Spin conditions in density-matrix bounds: disilene (H₂SiSiH₂) with its H1–Si1–Si2–H3 dihedral at 120°, (4e, 4o)

The model geometry is C2h, with these bond lengths in Å: Si1–Si2 2.15; Si1–H1, Si1–H2, Si2–H3, Si2–H4 1.49. Angle: H1–Si1–Si2 120°. Dihedrals: H1–Si1–Si2–H3 31°, H2–Si1–Si2–H3 180°. From there the two halves turn rigidly about Si1–Si2, until the dihedral H1–Si1–Si2–H3 is 120°. H is the Coulomb Hamiltonian of 4 electrons in the 4 natural orbitals of a CASSCF/cc-pVDZ solution, averaged equally over ³B and ¹A, with 14 inner orbitals (7 a, 7 b) kept full. This finite model is defined by its integrals in double precision, and its lower bounds say nothing about the continuum.

Orbitals (C2 labels; main atomic weights):
1 (a): σ(Si1–Si2); Si 3p 57%, Si 3s 41%
2 (b): nonbonding; Si 3p 88%
3 (a): nonbonding; Si 3p 93%
4 (b): σ*(Si1–Si2); Si 3s 42%, Si 3p 25%, non-valence 21%

The determinant Φ with occupations |2110⟩ and unpaired spins up lies at −580.0920 hartree. E is H's lowest triplet eigenvalue, in millihartree (mEh) from there, and −E will be called the correlation energy. How much does each way of imposing the spin tighten the lower bound, and can the bounds order the triplet and the singlet of this H?

Energy bounds are rounded outwards (lower ones down, upper ones up). The gaps and percentages that follow come from the printed numbers, and are rounded up where marked ≤.

⟨H⟩ is linear in the one- and two-electron density matrices (the moments), so its minimum under conditions that every state obeys is a lower bound, here certified in interval arithmetic. The minimizing moments are called the optimum. With annihilators a, occupations n = a†a and their total N, ⟨B†B⟩ ≥ 0 for any linear combination B of monomials aa (D), a†a† (Q) or a†a (G). For aaa (T1) or a†aa (T2), the three-electron terms cancel in ⟨B†B + BB†⟩ ≥ 0. T2′ is ⟨B†B + CC†⟩ ≥ 0, where C is of type a†aa and B adds single annihilators to it.

Full CI (8 ³B functions) gives a state Ψ with the leading weights |2110⟩ 0.989, |0112⟩ 0.0043, |1201⟩ 0.0031, |1021⟩ 0.0027, |1102⟩ 0.00031, |2011⟩ 0.00031 and occupations 1.985, 1.000, 0.999, 0.015. Ψ proves E ≤ −8.126 and is numerically exact, so a lower bound's gap to that is its own slack. The lowest singlet (¹A, led by |2200⟩ 0.558, |2020⟩ 0.425) is at most −8.093 and the lowest quintet (⁵A, led by |1111⟩ 1.00) is at most 416.9.

With only ⟨X(N − 4)⟩ = 0, for X = 1 or a†a, every spin is admitted. ⟨X(S_z − 1)⟩ = 0 admits every S ≥ 1. ⟨S²⟩ = 2 on spin-averaged moments admits mixtures, such as 2/3 singlet and 1/3 quintet (2/3×0 + 1/3×6 = 2). Those trial states give 2/3×(−8.093) + 1/3×416.9 ≈ 133.6, which is above E, so this mixture does no harm. One can also fix ⟨S²⟩ together with any S_z of the triplet. In the top component, S_z = 1, which is Ψ's and has 3 ↑ and 1 ↓ electrons, ⟨S₋S₊⟩ = 2 − 1×2 = 0, so ⟨XS₊⟩ = 0 as well.

Lower bounds on E, with gaps over the correlation energy:
imposed | moments | DQG | DQG+T1 | DQG+T1+T2′ | seconds | ⟨S²⟩ at DQG
no spin | 50 | −10.85 (34%) | −8.603 (5.9%) | −8.273 (1.8%) | 0.02/0.02/0.05 | 0.85
S², averaged | 50 | −9.808 (21%) | −8.233 (1.3%) | −8.127 (≤ 0.013%) | 0.02/0.02/0.05 | 2.00
S_z = 1 alone | 110 | −8.127 (≤ 0.013%) | −8.127 (≤ 0.013%) | −8.127 (≤ 0.013%) | 0.02/0.03/0.08 | 2.00
S², S_z = 0 | 110 | −8.772 (7.9%) | −8.127 (≤ 0.013%) | −8.127 (≤ 0.013%) | 0.03/0.04/0.09 | 2.00
S², S_z = 1, S₊ | 110 | −8.127 (≤ 0.013%) | −8.127 (≤ 0.013%) | −8.127 (≤ 0.013%) | 0.02/0.03/0.08 | 2.00

The top component closes 99.9% of the averaged DQG gap.

With averaged moments, the DQG optimum violates T1, for example on orbitals 1 [σ(Si1–Si2)], 3 [nonbonding] and 4 [σ*(Si1–Si2)]. Take B₁ = a₄↑a₃↓a₃↑ and B₂ = a₄↑a₁↓a₁↑ (braces are anticommutators).
rounded mean of | averaged Ψ | DQG
{B₁†, B₁} = n₃↑n₃↓n₄↑ + (1−n₃↑)(1−n₃↓)(1−n₄↑) = 1 − n₃↑ − n₃↓ − n₄↑ + n₃↑n₃↓ + n₃↑n₄↑ + n₃↓n₄↑ | 0.0029 | 0.0028
{B₂†, B₂} = n₁↑n₁↓n₄↑ + (1−n₁↑)(1−n₁↓)(1−n₄↑) | 0.0002 | 0.0000
{B₁†, B₂} = [n₄↑ + (1−n₄↑)]a†₃↑a†₃↓a₁↓a₁↑ = a†₃↑a†₃↓a₁↓a₁↑ | 0.0000 | −0.0035
In the last column B₂ has a mean square of about zero, which by Cauchy–Schwarz leaves no room for such a cross term. For B = B₁ + B₂, ⟨B†B + BB†⟩ = 0.0028 + 0.0000 − 2×0.0035 = −0.0042, against 0.0031 in the averaged Ψ.

With averaged moments, the DQG optimum violates T2, for example on orbitals 1 [σ(Si1–Si2)], 2, 3 [nonbonding] and 4 [σ*(Si1–Si2)]. Take B₁ = a†₂↓a₃↑a₁↑ and B₂ = a†₁↓a₄↑a₁↑.
rounded mean of | averaged Ψ | DQG
{B₁†, B₁} = n₁↑(1−n₂↓)n₃↑ + (1−n₁↑)n₂↓(1−n₃↑) = n₂↓ − n₁↑n₂↓ + n₁↑n₃↑ − n₂↓n₃↑ | 0.3344 | 0.3344
{B₂†, B₂} = n₁↑(1−n₁↓)n₄↑ + (1−n₁↑)n₁↓(1−n₄↑) | 0.0041 | 0.0000
{B₁†, B₂} = −[n₁↑ + (1−n₁↑)]a†₁↓a†₃↑a₄↑a₂↓ = −a†₁↓a†₃↑a₄↑a₂↓ | 0.0197 | 0.0265
In the last column B₂ has a mean square of about zero, which by Cauchy–Schwarz leaves no room for such a cross term. For B = B₁ − 8B₂, ⟨B†B + BB†⟩ = 0.3344 + 64×0.0000 − 16×0.0265 = −0.0896, against 0.2816 in the averaged Ψ.

The singlet is bounded with averaged moments and ⟨S²⟩ = 0. With the top component's bounds and the two trial energies, that encloses its height above the triplet.
conditions | singlet ≥ | at least | at most
DQG | −9.049 | −9.049 − (−8.126) = −0.923 | −8.093 − (−8.127) = 0.034
DQG+T1 | −8.105 | −8.105 − (−8.126) = 0.021 | −8.093 − (−8.127) = 0.034
DQG+T1+T2′ | −8.094 | −8.094 − (−8.126) = 0.032 | −8.093 − (−8.127) = 0.034
DQG+T1 proves that the triplet is the lower of the two in these orbitals, and the last rung pins the splitting to a width of 0.002, or 6.1% of the trial energies' difference.